7 + 12 unequal charges on the sphere S² with the logarithmic repulsion −ln r

19 classical particles lie on the unit sphere in ℝ³: 7 of kind A with charge q = 1 and 12 of kind B with charge q = 3. A pair at chord distance r has the energy qq′ times −ln r. Enclose the lowest total energy E₀.

Bounds are rounded outwards (lower ones down, upper ones up). Unless stated otherwise, gaps come from the printed bounds.

With t = x·y = 1 − r²/2, two unit charges have f(t) = −½ ln(2 − 2t). The zonal polynomials of S² are P₁ = t, P₂ = (3t² − 1)/2, P₃ = (5t³ − 3t)/2, P₄ = (35t⁴ − 30t² + 3)/8, … By the addition theorem, Σ_ij z_i z_j P_k(t_ij) ≥ 0 for any weights z.

First take z = q. Then any h = Σ c_k P_k ≤ f with c₁, c₂, … ≥ 0 gives E₀ ≥ [1849c₀ − 115h(1)]/2, as Σq = 43 and Σq² = 115. That is the Delsarte–Yudin problem for M = 1849/115 ≈ 16.078 equal particles. If their low multipoles vanished, a particle's partners would have Σ t^j = M⟨t^j⟩ − 1, with the uniform average ⟨t^j⟩, that is −1, 4.3594, −1, 2.2157, −1, 1.2969, … The best h of degree m touches f at the nodes t of their Gauss or Radau rule, with weights w, and proves 57.5 Σ w f. The table uses the unrounded t and w.
m | t (w) | f(t) | lower bound
1 | −0.066 (15.08) | −0.3787 | −328.4
2 | −1 (3.71), 0.239 (11.37) | −0.6931, −0.2103 | −285.4
3 | −0.617 (7.31), 0.451 (7.77) | −0.5867, −0.04670 | −267.38
4 | −1 (1.57), −0.374 (7.34), 0.535 (6.18) | −0.6931, −0.5053, 0.03673 | −262.53
5 | −0.822 (3.56), −0.179 (6.25), 0.577 (5.27) | −0.6466, −0.4288, 0.08355 | −261.00
6 | −1 (0.07), −0.814 (3.53), −0.175 (6.21), 0.577 (5.26) | −0.6931, −0.6444, −0.4274, 0.08407 | −260.99

A single h touches f at the same t for all pairs, whatever their charges. Instead give pairs of the kinds a and b their own h_ab = c_ab + Σ G_k[a, b] P_k ≤ f. If the matrices G_k are positive semidefinite, each multipole term T_k = ½ Σ_ij q_i q_j G_k[a_i, a_j] P_k(t_ij) is nonnegative, and E is a constant plus Σ_pairs qq′(f − h_ab) + Σ T_k. A certificate of degree 4, checked in interval arithmetic, is
h_AA = −0.23033 + 0.675 P₁ + 0.2993 P₂ + 0.1541 P₃ + 0.0669 P₄
h_AB = −0.23169 + 0.653 P₁ + 0.2707 P₂ + 0.1194 P₃ + 0.0402 P₄
h_BB = −0.23705 + 0.6318 P₁ + 0.2449 P₂ + 0.094 P₃ + 0.0247 P₄
The G_k pass an exact positivity test, with determinants 5.6×10⁻⁵, 2.0×10⁻⁵, 0.00023, 3.6×10⁻⁵. The constant is qq′c_ab for each pair, less ½q² Σ_k G_k[a, a] for each particle:
E₀ ≥ 21 × (−0.23033) + 252 × (−0.23169) + 594 × (−0.23705) − 3.5 × 1.1953 − 54 × 0.9954 = −261.96566.

Semidefinite programs give the best certificates. The middle columns are the dual optimum's nearest shell with at least 0.05 partners, as t (partners), and are uncertified.
degree | A around A | A around B | B around B | lower bound | seconds
1 | 0.017 (6) | −0.032 (7) | −0.084 (11) | −328.2 | 0.08
2 | 0.356 (5.35) | 0.287 (5.09) | 0.212 (8.38) | −285.2 | 0.1
4 | 0.711 (4.38) | 0.606 (2.27) | 0.489 (4.9) | −261.94 | 0.2
5 | 0.79 (3.44) | 0.66 (1.77) | 0.518 (4.44) | −260.128 | 0.3
7 | 0.835 (1.73) | 0.684 (1.96) | 0.513 (4.33) | −259.793 | 0.3
12 | 0.839 (0.74) | 0.699 (2.13) | 0.523 (3.87) | −259.588 | 0.7
20 | 0.839 (0.79) | 0.698 (2.11) | 0.523 (3.88) | −259.588 | 1.3

The best of 800 numerical descents (point group C2v) has its nearest pairs in these ranges (up to four in a row).
pairs | t (partners) | energy of all such pairs
A around A | 0.87 (0.57), 0.36 (0.57), 0.03 to −0.01 (1.71), −0.1 (0.57) | −6.9469
A around B | 0.71 to 0.69 (2), 0.48 (0.33), 0.27 (0.33), 0.1 (0.17) | −60.6508
B around B | 0.59 to 0.47 (3.83), 0.01 to −0.01 (1.67), −0.21 to −0.27 (1.33), −0.4 to −0.41 (1) | −191.8778
So −259.588 ≤ E₀ ≤ −259.475. Relative to the correlation energy (the 92.02 saved over random positions), the gap is 1.6% with a single h of degree 6, and with matrices 75% at degree 1, 28% at 2, 2.7% at 4, 0.71% at 5, 0.35% at 7, 0.12% at 12 and 0.12% at 20.

From unrounded values, the last gap comes from T₅ (17%), f − h on AB pairs (15%), f − h on BB pairs (14%), T₆ (10%) and other terms, each no larger (44% in all). In the degree-20 certificate, the top eigenvectors of G₁, G₂, …, times the charges, weight a B 2.86, 2.58, 2.18, 1.68, 1.08, 0.44, −0.24, −0.92 times as much as an A, against the charge ratio 3.